Pairing of 7 active spin-½ fermions in an evenly spaced ladder of 6-fold levels: quasi-spin bounds

The model keeps four levels at ε = 0, 1, 2, 3 (in model units), with room for 3, 3, 3, 3 time-reversed pairs. Of the 7 spin-½ fermions, one in level 3 stays unpaired (seniority 1), and its fixed energy 2 is left out. With p_j pairs in level j, and S₊ = Σ S_j₊ creating a pair in any state,
H = 2 p₂ + 4 p₃ + 6 p₄ − G S₊S₋, G = 0.8.
Bound the lowest energy E in this sector.

Bounds are rounded outwards (lower ones down, upper ones up), and the terms that go into them to the safe side. Gaps come from the printed numbers, unless stated otherwise.

Blocking leaves Ω = 3, 3, 2, 3 places for 3 pairs. The levels are quasi-spins 3/2, 3/2, 1, 3/2, with S_j₊S_j₋ = p_j(Ω_j − p_j + 1). The Fermi sea p = (3, 0, 0, 0) gives E ≤ 0 − 0.8·(3·1) = −2.4. The total quasi-spin is ≤ 11/2, so its Casimir gives S₊S₋ ≤ 3·9 = 27 and E ≥ 0 − 0.8·27 = −21.6. The state φ that attains 27 fills each level to 3/11, and has energy (3/11)·32 − 21.6 ≤ −12.87.

Pair vibrations (RPA). Close the lowest level, with three pairs and energy 0. Let b = S_j₋/√Ω_j above and S_j₊/√Ω_j below. Then b†b is at most the number of excitations and [b, b†] ≤ 1, so Bogoliubov's sum of squares for true bosons, if stable, still bounds H from below. Give the bosons the coupling 0.13, and bound the other 0.67 of G by the Casimir. The modes solve
3/z + 3/(2 − z) + 2/(4 − z) + 3/(6 − z) = 1/0.13.
At z = 0.719 the left side is at most 4.1725 + 2.3420 + 0.6096 + 0.5681 < 1/0.13, so this chemical potential is stable, and the root below that is ≤ 0.719. Its shift from the closed level gives the zero-point energy, so E ≥ 0 − (0.719 − 0) − 0.67·27 ≥ −18.81.

Schur complement. The state φ draws 3 of 11 places without replacement, so its energy variance is (3·8/10)·[152/11 − (32/11)²] ≤ 12.853. Orthogonal to φ the quasi-spin is ≤ 9/2, so S₊S₋ ≤ 2·8 and H ≥ 0 − 0.8·16 = −12.8. With φ's energy rounded down, the lower root of (−12.873 − E)(−12.8 − E) = 12.853 gives E ≥ −16.43.

Two-level pieces. Write H as a sum of three pieces, each with one step of the spectrum and a share of G, so that E is at least the sum of their minima. With q pairs above level k, a piece is tridiagonal in q, for two quasi-spins that Perron–Frobenius makes maximal.
k | piece | quasi-spins | q | lowest ≥
1 | 2 q − 0.312 S₊S₋ | 3/2, 4 | 0 to 3 | −4.689
2 | 2 q − 0.288 S₊S₋ | 3, 5/2 | 0 to 3 | −5.754
3 | 2 q − 0.2 S₊S₋ | 4, 3/2 | 0 to 3 | −4.419
Piece 1 has diagonal (−0.936, −1.744, −1.304, 0.384) and off-diagonal −0.312·(√24, √56, √54). Shifted by 4.689, its pivots are 3.75, 2.32, 1.04, 0.0081 > 0.
Piece 2 has diagonal (−3.456, −2.32, −0.032, 3.408) and off-diagonal −0.288·(√60, √80, √54). Shifted by 5.754, its pivots are 2.30, 1.27, 0.490, 0.029 > 0.
Piece 3 has diagonal (−3.6, −1.4, 1.6, 5.4) and off-diagonal −0.2·(√54, √56, √24). Shifted by 4.419, its pivots are 0.819, 0.382, 0.150, 3.4 > 0.
Summing all three, E ≥ −14.87.

Barta. No off-diagonal element of H is positive, so E is at least the least local energy Hψ/ψ of any ψ > 0. With the amplitude Π x_j^p_j on each placement of the 3 pairs, Hψ/ψ = Σ 2ε_j p_j − G[3 + (Σ p_j/x_j)(Σ (Ω_j − p_j) x_j)]. For x = 1, 0.764, 0.616, 0.519, the five lowest of the 19 fillings p and the highest are
(0, 0, 2, 1): 14 − 0.8·(3 + 5.17354·6.33) ≥ −14.599
(3, 0, 0, 0): 0 − 0.8·(3 + 3·5.081) ≥ −14.595
(0, 3, 0, 0): 6 − 0.8·(3 + 3.9268·5.789) ≥ −14.586
(0, 1, 2, 0): 10 − 0.8·(3 + 4.55566·6.085) ≥ −14.577
(0, 0, 0, 3): 18 − 0.8·(3 + 5.78035·6.524) ≥ −14.569
(1, 0, 0, 2): 12 − 0.8·(3 + 4.8536·6.043) ≥ −13.865
So E ≥ −14.599.

The projected BCS state (S₁₊ + 0.78 S₂₊ + 0.62 S₃₊ + 0.51 S₄₊)³|blocked⟩/3! has a squared norm of about 29.8, the t³ coefficient of (1 + t)³ (1 + 0.6084 t)³ (1 + 0.3844 t)² (1 + 0.2601 t)³. It has ⟨p⟩ ≈ 1.27, 0.890, 0.406, 0.431 and, from unrounded values, Σ 2ε_j⟨p_j⟩ ≤ 5.98606 and ⟨S₊S₋⟩ ≥ 25.33724, so E ≤ 5.98606 − 0.8·25.33724 ≤ −14.2837. Barta's least and greatest local energies Hψ/ψ for a converged ψ > 0 (19 components, 10 ms) give −14.2852 ≤ E ≤ −14.2851, with ⟨p⟩ ≈ 1.28, 0.884, 0.405, 0.431. That upper bound is a gain of 11.8851 on the sea, of which this projected state misses 0.012%.

The column G = 0.8 gives the gap from each lower bound above to −14.2851, as a share of that gain. The other two use their own gains, and retuned, unrounded bounds.
method | G = 0.2 | G = 0.8 | G = 3.2 | time
Casimir | 657% | 62% | 12% | <1 ms
bosons | 212% | 38% | 8.1% | 70 ms
Schur | 560% | 18% | 0.17% | <1 ms
two-level pieces | 91% | 4.9% | 0.23% | 30 ms
Barta | 67% | 2.6% | 0.12% | 20 ms